Which solvable potential comes closest to the Morse potential?

In the continuum in three dimensions, H = −∇² + V(r) (ħ = 1, mass ½), with V(r) = 300(12e^(−2r) − 2e^(−r)). With n radial nodes, bound the levels (n = 0, ℓ = 3), (n = 1, ℓ = 2), (n = 0, ℓ = 4) and (n = 2, ℓ = 3) by pointwise comparison with solvable potentials. Errors, in brackets, are relative to the binding energy.

Bounds are rounded outwards (lower ones down, upper ones up). Errors and the gap come from the printed numbers.

Let U be V plus the centrifugal term. If U − W ≥ c everywhere, min–max puts each level above c plus W's level, and U − W ≤ c puts it below. Each c is proved in interval arithmetic, for rounded parameters. Only some of the forms tried are listed. On each side the last is the best, leaving aside any that barely improves on a simpler one. Errors are measured from the middle of the node count's interval.

For n = 0, ℓ = 3, U = 300(12e^(−2r) − 2e^(−r)) + 12/r², and a validated node count gives −18.4734 < E < −18.4733.
- The Coulomb form, W = s(s − 1)/r² − b/r, has the level −b²/(2n + 2s)². With s = 4 and b = 12.8: W = 12/r² − 12.8/r and U − W ≥ −19.9, tightest at r ≈ 2.5. Adding −(12.8/8)² ≈ −2.56 gives E ≥ −22.5 (22%).
- The Morse form, W = α²b²(e^(−2α(r − s)) − 2e^(−α(r − s))), has the level −α²(b − n − ½)² if b > n + ½, on the whole line, which only lowers it. With α = 1, s = 2.52 and b = 4.8: W = 23.04[e^(−2(r − 2.52)) − 2e^(−(r − 2.52))] and U − W ≥ −0.0568, tightest at r ≈ 2.3. Adding −(1·4.3)² ≈ −18.4900 gives E ≥ −18.547 (0.40%).
- From below, the search found no gain from moving s away from 4 in the Coulomb form.
- Kratzer, with s = 32.3 and b = 798: W = 1010.99/r² − 798/r and U − W ≤ 134.458, tightest at r ≈ 2.7. Adding −(798/64.6)² ≈ −152.595 gives E ≤ −18.13 (1.9%).
- The Pöschl–Teller form, W = α²s(s − 1)/sinh²(αr) − α²b(b + 1) sech²(αr), has the level −α²(b − s − 2n)² if b > s + 2n. With α = 0.5, s = 25.9 and b = 34.6: W = 161.2275/sinh²(0.5r) − 307.94 sech²(0.5r) and U − W ≤ 0.4851, tightest at r ≈ 3.5. Adding −(0.5·8.7)² ≈ −18.9225 gives E ≤ −18.437 (0.20%).
The gap is 0.60%. This is how far the two best curves lie from U:
r | 2 | 2.3 | 2.7 | 3 | 3.5
probability inside r | 2% | 13% | 54% | 82% | 98%
Morse, below | 0.115 | 0.001 | 0.054 | 0.133 | 0.250
Pöschl–Teller, above | 0.162 | 0.042 | 0.031 | 0.015 | 0.0001

For n = 1, ℓ = 2, U = 300(12e^(−2r) − 2e^(−r)) + 6/r², and a validated node count gives −11.5040 < E < −11.5039.
- Morse, with α = 1, s = 2.5 and b = 4.9: W = 24.01[e^(−2(r − 2.5)) − 2e^(−(r − 2.5))] and U − W ≥ −0.0252, tightest at r ≈ 2.5. Adding −(1·3.4)² ≈ −11.5600 gives E ≥ −11.586 (0.71%).
- Kratzer, with s = 31 and b = 725: W = 930/r² − 725/r and U − W ≤ 118.06, tightest at r ≈ 1.5 and 3.0. Adding −(725/64)² ≈ −128.33 gives E ≤ −10.2 (11%).
- Pöschl–Teller, with α = 0.49, s = 25.1 and b = 34.2: W = 145.238891/sinh²(0.49r) − 289.041984 sech²(0.49r) and U − W ≤ 0.6907, tightest at r ≈ 3.5. Adding −(0.49·7.1)² ≈ −12.1034 gives E ≤ −11.412 (0.80%).
- The Eckart form, W = s(s − 1)α²/sinh²(αr) − bα coth(αr), has the level −b²/(2n + 2s)² − α²(n + s)² if b > 2α(n + s)². With α = 0.41, s = 43.2 and b = 1939: W = 306.453024/sinh²(0.41r) − 794.99 coth(0.41r) and U − W ≤ 798.106, tightest at r ≈ 2.2 and 3.4. Adding −(1939/88.4)² − 18.122² ≈ −809.5243 gives E ≤ −11.418 (0.75%).

For n = 0, ℓ = 4, U = 300(12e^(−2r) − 2e^(−r)) + 20/r², and a validated node count gives −17.3163 < E < −17.3162.
- Coulomb, with s = 5 and b = 19.8: W = 20/r² − 19.8/r and U − W ≥ −17.14, tightest at r ≈ 2.6. Adding −(19.8/10)² ≈ −3.92 gives E ≥ −21.1 (22%).
- Pöschl–Teller, with α = 0.17, s = 5 and b = 31.5: W = 0.578/sinh²(0.17r) − 29.586375 sech²(0.17r) and U − W ≥ −0.07, tightest at r ≈ 2.6 and ∞. Adding −(0.17·26.5)² ≈ −20.30 gives E ≥ −20.4 (18%).
- Morse, with α = 1, s = 2.54 and b = 4.67: W = 21.8089[e^(−2(r − 2.54)) − 2e^(−(r − 2.54))] and U − W ≥ −0.0221, tightest at r ≈ 2.5. Adding −(1·4.17)² ≈ −17.3889 gives E ≥ −17.411 (0.55%).
- Kratzer, with s = 32.3 and b = 791: W = 1010.99/r² − 791/r and U − W ≤ 132.962, tightest at r ≈ 1.7 and 2.7. Adding −(791/64.6)² ≈ −149.930 gives E ≤ −16.96 (2.1%).
- Eckart, with α = 0.39, s = 42.3 and b = 1800: W = 265.717179/sinh²(0.39r) − 702 coth(0.39r) and U − W ≤ 707.5687, tightest at r ≈ 2.3. Adding −(1800/84.6)² − 16.497² ≈ −724.8445 gives E ≤ −17.275 (0.24%).
- Pöschl–Teller, with α = 0.49, s = 25.6 and b = 34.5: W = 151.205376/sinh²(0.49r) − 294.062475 sech²(0.49r) and U − W ≤ 1.7313, tightest at r ≈ 2.9. Adding −(0.49·8.9)² ≈ −19.0183 gives E ≤ −17.287 (0.17%).

For n = 2, ℓ = 3, U = 300(12e^(−2r) − 2e^(−r)) + 12/r², and a validated node count gives −5.0910 < E < −5.0909.
- Morse, with α = 1, s = 2.52 and b = 4.81: W = 23.1361[e^(−2(r − 2.52)) − 2e^(−(r − 2.52))] and U − W ≥ 0, tightest at r = ∞. Adding −(1·2.31)² ≈ −5.336 gives E ≥ −5.34 (4.9%).
- Eckart, with α = 0.44, s = 45.3 and b = 2206: W = 388.514544/sinh²(0.44r) − 970.64 coth(0.44r) and U − W ≤ 971.983, tightest at r ≈ 4.2. Adding −(2206/94.6)² − 20.812² ≈ −976.926 gives E ≤ −4.94 (3.0%).
- Pöschl–Teller, with α = 0.5, s = 25.8 and b = 34.5: W = 159.96/sinh²(0.5r) − 306.1875 sech²(0.5r) and U − W ≤ 0.525, tightest at r ≈ 2.1. Adding −(0.5·4.7)² ≈ −5.5225 gives E ≤ −4.997 (1.8%).

By these comparisons, the step from (n = 0, ℓ = 4) up to (n = 1, ℓ = 2) is between 5.70 and 6.00, which proves their order.